A two-electron InSb quantum dot in a magnetic field

Two electrons move in a continuous plane with ħω₀ = 3 meV of parabolic confinement and a perpendicular field of 0.08 T. InSb is modelled by one band with m* = 0.014, dielectric constant 16.8 and |g*| = 51, taking 1 hartree = 27211.4 meV and μ_B = 0.057884 meV/T as exact. Is the ground state a singlet or a triplet?

Bounds on ε, on energies and on the fields at which levels change order are rounded outwards (lower ones down, upper ones up). Percentages come from the printed bounds.

In meV, ½ħω_c = 0.057884 × 0.08/0.014 = 0.330766, ħω = √(3² + 0.330766²) = 3.01818, and the effective hartree is 27211.4 × 0.014/16.8² = 1.34977. So the relative motion is p² + r²/4 + λ/r with λ = √(1.34977/3.01818) = 0.668740. If λ/r raises its lowest level of angular momentum m by ε, the energy is 3.01818(2 + m + ε) − 0.330766m, less 51 × 0.057884 × 0.08 = 0.23617 for the triplets of odd m. Only m ≥ 0 can win.

In the free state, Bazley gives ε ≥ min(λ/⟨r⟩, 2), and first order ε ≤ λ⟨r⟩/(2m + 1). The tangent 1/r ≥ 3/2a − r²/2a³ leaves an oscillator.
m | ⟨r⟩ | Bazley | a | tangent | first order
0 | √(π/2) | 0.533 | 1.6 | 0.6269 + 1(√0.6735 − 1), so 0.447 | 0.839
1 | (3/2)√(π/2) | 0.355 | 2.1 | 0.4777 + 2(√0.8556 − 1), so 0.327 | 0.420
2 | (15/8)√(π/2) | 0.284 | 2.5 | 0.4012 + 3(√0.9144 − 1), so 0.269 | 0.315

Now let f be that state times n powers of r. Rayleigh–Ritz gives upper bounds, and the inner projection λ/r ≥ λ|g⟩⟨g|r|g⟩⁻¹⟨g|, on the functions g = (free Hamiltonian − energy)f, gives lower ones.
m | at λ = 0 | simple bounds | n = 8
0 | 6.036 | [7.645, 8.569] | [8.18923, 8.18924]
1 | 8.488 | [9.559, 9.756] | [9.71061, 9.71062]
2 | 11.411 | [12.268, 12.362] | [12.34516, 12.34517]
The tangent at a = 2.9 puts m = 3 above 14.570 even with the Zeeman term, and rises by about 2.6 for each further m. So the ground state is the m = 0 singlet, with the m = 1 triplet 1.52137 to 1.52139 meV higher. The simple bounds already decide among the listed m.

The first five m have these energies at other fields, where a higher m may lie lower.
B (T) | ħω | λ | m = 0 | m = 1 | m = 2 | m = 3 | m = 4
0 | √(9 + 0²) = 3.000 | 0.6708 | [8.145, 8.146] | [10.219, 10.220] | [12.931, 12.932] | [15.780, 15.781] | [18.685, 18.686]
0.02 | √(9 + 0.082691²) = 3.0011 | 0.6706 | [8.148, 8.149] | [10.081, 10.082] | [12.770, 12.771] | [15.479, 15.480] | [18.361, 18.362]
0.04 | √(9 + 0.165383²) = 3.00456 | 0.6703 | [8.156, 8.157] | [9.950, 9.951] | [12.619, 12.620] | [15.189, 15.190] | [18.051, 18.052]
0.12 | √(9 + 0.496149²) = 3.04075 | 0.6663 | [8.243, 8.244] | [9.499, 9.500] | [12.108, 12.109] | [14.147, 14.148] | [16.949, 16.950]
0.16 | √(9 + 0.66153²) = 3.0721 | 0.6628 | [8.318, 8.319] | [9.316, 9.317] | [11.907, 11.908] | [13.693, 13.694] | [16.479, 16.480]
0.24 | √(9 + 0.9923²) = 3.160 | 0.6536 | [8.529, 8.530] | [9.031, 9.032] | [11.610, 11.611] | [12.915, 12.916] | [15.693, 15.694]

These selected pairs of levels provably change order:
m | n | between (T) | width/upper end | time
0 and 1 | 2 | 0.3241 and 0.3278 | 1.1% | 0.25 s
0 and 1 | 3 | 0.32531 and 0.32552 | 0.065% | 0.22 s
0 and 1 | 4 | 0.32536 and 0.32539 | 0.0092% | 0.23 s
1 and 3 | 8 | 2.48572 and 2.48573 | 0.00040% | 0.30 s